Nucleation of superconductivity at a surface in a reversing magnetic field

The linearized Ginzburg–Landau operator H = −∂²/∂x² + (−i∂/∂y − A(x))² + V(x) acts in the continuum half-plane, with ∂ψ/∂x = ½ψ at x = 0. The field B = A′ is −2 for 0 < x < 1.5, 0 for 1.5 < x < 2.5 and 1 for x > 2.5, and A(0) = 0. V is −0.5 for 0 < x < 1.5 and −0.5 for 1.5 < x < 2.5, and otherwise 0. Enclose E, the bottom of the spectrum.

Bounds are rounded outwards (lower ones down, upper ones up), and the least values of G and the parabolas' minima are rounded down. Gaps come from the printed numbers.

Here A = −2x, −3 and x − 5.5 in turn. For ψ = e^(iky)f(x), the potential for f is (A − k)² + V, with lowest level E(k).

From above, take f = 9 + 16x − 4x² on 0 < x < 4.5, and 0 elsewhere.
x | ∫f² | ∫f′² | ∫Af² | ∫A²f²
0 to 1.5 | 2574/5 | 168 | −19359/20 | 74358/35
1.5 to 2.5 | 9128/15 | 16/3 | −9128/5 | 27384/5
2.5 to 4.5 | 7936/15 | 992/3 | −19136/15 | 332672/105
The best k is ⟨A⟩ ≈ −2.46265, with energy 0.3050 + 6.5176 − 6.0646 − 0.3154 (the last from V and the boundary), so E ≤ 0.443.

At k = −2.6, for any continuous F, expanding ∫(f′ + Ff)² ≥ 0 bounds E(k) by the least of G = F′ − F² + (A + 2.6)² + V.
x | F | G | least
0 to 0.25 | −0.5 − 2.44x | 3.57 − 12.84x − 1.9536x² | 0.237
0.25 to 0.5 | −1.01 − 0.4x | 4.8399 − 11.208x + 3.84x² | 0.195
0.5 to 0.75 | −1.51 + 0.6x | 4.5799 − 8.588x + 3.64x² | 0.186
0.75 to 1 | −1.81 + x | 3.9839 − 6.78x + 3x² | 0.203
1 to 1.25 | −1.85 + 1.04x | 3.8775 − 6.552x + 2.9184x² | 0.200
1.25 to 1.5 | −1.8 + x | 4.02 − 6.8x + 3x² | 0.207
1.5 to 1.75 | −1.26 + 0.64x | −1.2876 + 1.6128x − 0.4096x² | 0.210
1.75 to 2 | −1.12 + 0.56x | −1.0344 + 1.2544x − 0.3136x² | 0.200
2 to 2.25 | −1.12 + 0.56x | −1.0344 + 1.2544x − 0.3136x² | 0.200
2.25 to 2.5 | −1.3 + 0.64x | −1.39 + 1.664x − 0.4096x² | 0.210
2.5 to 2.75 | −0.5 + 0.32x | 8.48 − 5.48x + 0.8976x² | 0.198
2.75 to 3 | −0.83 + 0.44x | 8.1611 − 5.0696x + 0.8064x² | 0.209
3 to 3.25 | −0.83 + 0.44x | 8.1611 − 5.0696x + 0.8064x² | 0.193
3.25 to 3.5 | −0.83 + 0.44x | 8.1611 − 5.0696x + 0.8064x² | 0.202
above 3.5 | −2.44 + 0.9x | 3.3564 − 1.408x + 0.19x² | 0.747
The boundary term has the right sign, as F(0) = −0.5 ≥ −0.5, so E(−2.6) ≥ 0.186, against an uncertified estimate of 0.315.

Outside −5.5 ≤ k ≤ 2.5, |A − k| ≥ 2.5 for 0 ≤ x ≤ 2.5. Any zero of A − k then has 2.5 magnetic lengths of uniform field on each side. Cut out with Neumann ends, that oscillator starts above 0.98|B|, and the potential is higher everywhere else, so E(k) ≥ 0.98. In between, E(k) − k² is a minimum of functions linear in k, so it's concave and lies above its chords. Fine step potentials bound E(k) at each node:
k | E(k) ≥ | parabola below E back to the last node (rounded) | its minimum
−5.5 | 7.498 | – | –
−3 | 0.413 | k² + 5.6660k + 8.4110 | 0.413 at −3
−2.7 | 0.317 | k² + 5.3800k + 7.5530 | 0.317 at −2.7
−2.6 | 0.314 | k² + 5.2700k + 7.2560 | 0.312 at −2.64
−2.5 | 0.326 | k² + 5.2200k + 7.1260 | 0.314 at −2.6
−2.1 | 0.482 | k² + 4.9900k + 6.5510 | 0.325 at −2.50
−1 | 0.988 | k² + 3.5600k + 3.5480 | 0.379 at −1.78
−0.2 | 0.999 | k² + 1.2138k + 1.2018 | 0.833 at −0.61
0.7 | 0.999 | k² − 0.5000k + 0.8590 | 0.796 at 0.25
1.6 | 0.999 | k² − 2.3000k + 2.1190 | 0.796 at 1.15
2.5 | 0.999 | k² − 4.1000k + 4.9990 | 0.796 at 2.05
The weakest stretch, −2.7 to −2.6, gives E ≥ 0.312.

Finite elements at k = −2.635 give E ≤ 0.314173. Adding nodes where the bound is weakest, with each E(k) bounded to five places:
nodes | weakest k | lower | gap/max abs(B) | seconds
2 | −1.09 | −12 | 6.2 | 0.5
4 | −2.53 | −1.4 | 0.86 | 0.8
7 | −2.59 | 0.243 | 0.036 | 1
11 | −2.64 | 0.31341 | 3.8e-4 | 2
13 | −2.65 | 0.314107 | 3.3e-5 | 2
With 13 nodes, the parabolas stay above the unrounded upper bound outside [−2.7, −2.6], so any minimizing k lies there.

At k = −2.635, ⟨x⟩ ≈ 2.13, ⟨(A − k)²⟩ ≈ 0.278 and E″ ≈ 1.4, and the regions hold 0.2278, 0.4555 and 0.3167 of the state (uncertified). The band dips at least 0.685 below the bulk Landau level 1.